Ground-state energy of soft matter on a line with the harmonic contact repulsion max(0, 1 − r/2.7)²

Identical classical particles lie on a line at mean density 1, with the pair energy v(r) = max(0, 1 − r/2.7)². They may coincide. Bound e₀, the infimum of the energy per particle e over all periodic configurations, with any cell and any number of particles in it.

Bounds are rounded outwards (lower ones down, upper ones up) after allowing for numerical error, which can move even a round value. Unless stated otherwise, gaps come from the printed bounds, and shares of the gap are rounded so that they add up.

Poisson summation gives, for any smooth and rapidly falling radial h,
e = [ĥ(0) − h(0)]/2 + ½ Σ n (v − h)(r) + ½ Σ m ĥ(k),
where n is the mean number of partners at distance r, m ≥ 0 is the Bragg intensity at |k| > 0 (1 for each reciprocal vector of a lattice), and transforms use exp(−2πik·x). The first term is Cohn and Kumar's bound if h ≤ v and ĥ ≥ 0. Numerically v̂(0) = 1.800, and v̂ stays above −10⁻⁵ up to k = 4.

The best trial crystal from a wider scan, and four of its rivals, with each pair on a site costing v(0) = 1. Both v and e use the unrounded r, and e covers all shells, with the tail bounded.
crystal | per site | first three r (n) on other sites | v(r) | e, at most
evenly spaced | 1 | 1 (2), 2 (2), 3 (2) | 0.396, 0.0672, 0 | 0.463649
evenly spaced | 2 | 2 (4), 4 (4), 6 (4) | 0.0672, 0, 0 | 0.635
evenly spaced | 3 | 3 (6), 6 (6), 9 (6) | 0, 0, 0 | 1.001
evenly spaced | 4 | 4 (8), 8 (8), 12 (8) | 0, 0, 0 | 1.51
evenly spaced | 5 | 5 (10), 10 (10), 15 (10) | 0, 0, 0 | 2.01
Here v is convex, so Jensen's inequality for the j-th neighbours, whose mean distance is j, already proves even spacing optimal. What follows shows how well the Fourier method recovers that.

A certificate of degree 3. With x = 0.5πr² and y = πk²/0.5, the transform takes x, x², x³ times e⁻ˣ to 0.5 − y, 0.75 − 3y + y², 1.875 − 11.25y + 7.5y² − y³ times 0.5^(−1/2) e⁻ʸ. So
h = (0.803 + 0.156x + 0.406x² − 0.0388x³) e⁻ˣ has
ĥ = 0.5^(−1/2) (1.11275 − 0.9375y + 0.115y² + 0.0388y³) e⁻ʸ.
Interval arithmetic proves h ≤ v and ĥ ≥ 0. It's nearly tight at r = 0.94 (v = 0.4249, h = 0.4238), r = 2.7 (v = 0, h = −2.588×10⁻⁵) and k = 0.57 (ĥ = 0.0015). With ĥ(0) = 1.5737 it gives e₀ ≥ 0.385.

Higher degrees, verified in the same way, with the best of five widths. Gaps are relative to the correlation energy, 0.4364, by which the upper bound undercuts the 0.9 of uncorrelated particles. The shells (uncertified) are the first with a weight over 0.001 in the relaxed optimum, the cheapest n, m ≥ 0 that obey Poisson's formula to that degree. No configuration need have them.
degree | x/πr² | r (n) | k (m) | lower bound | gap | seconds (for that width)
3 | 0.5 | 0.942 (1.83), 2.698 (92.5) | 0.571 (0.22) | 0.3877 | 17% | 0.04
7 | 0.5 | 0.925 (1.47), 1.408 (0.89), 1.916 (0.88) | 0.861 (0.88), 1.182 (1.3) | 0.46027 | 0.77% | 0.05
15 | 0.8 | 0.933 (1.53), 1.276 (0.24), 1.53 (0.58) | 0.85 (0.78), 1.166 (1.44) | 0.46062 | 0.69% | 0.1
27 | 0.8 | 0.937 (1.51), 1.205 (0.29), 1.58 (0.67) | 0.861 (0.79), 1.151 (1.38) | 0.46067 | 0.68% | 0.2
41 | 1 | 0.94 (1.53), 1.135 (0.11), 1.303 (0.21) | 0.863 (0.8), 1.15 (1.37) | 0.46068 | 0.68% | 0.4
So 0.46068 ≤ e₀ ≤ 0.463649.

The gap, from unrounded values, shell by shell in the best trial state:
shell | n or m | share of gap
r = 1 | 2 | 0.2%
r = 2 | 2 | under 0.1%
r = 3 | 2 | 80.4%
k = 1 | 2 | 11.5%
k = 2 | 2 | 0.2%
k = 3 | 2 | 4.0%
Farther shells supply 3.7%.

The last h also proves e₀ ≥ 0.843327ρ − 0.382647 at every density ρ.

The relaxed optimum ignores that particles are indivisible. Its shells, unrounded, give the count X in a random interval of length 1.5 the variance 0.187, but an integer with that mean has at least 0.25. Averaging (X − 1)(X − 2) ≥ 0 gives Yamada's condition Σ n γ(r) ≥ 1, where γ is the overlap of two such windows, which ends at r = 1.5. So h + λγ ≤ v adds 0.5λ to the bound. With λ ≈ 0.31 and a new h of degree 41, 0.463484 ≤ e₀ ≤ 0.463649, which closes 94% of the gap. The first shells move to r (n) = 0.684 (0.075), 0.915 (0.41), 1.061 (1.59), 1.998 (1.19).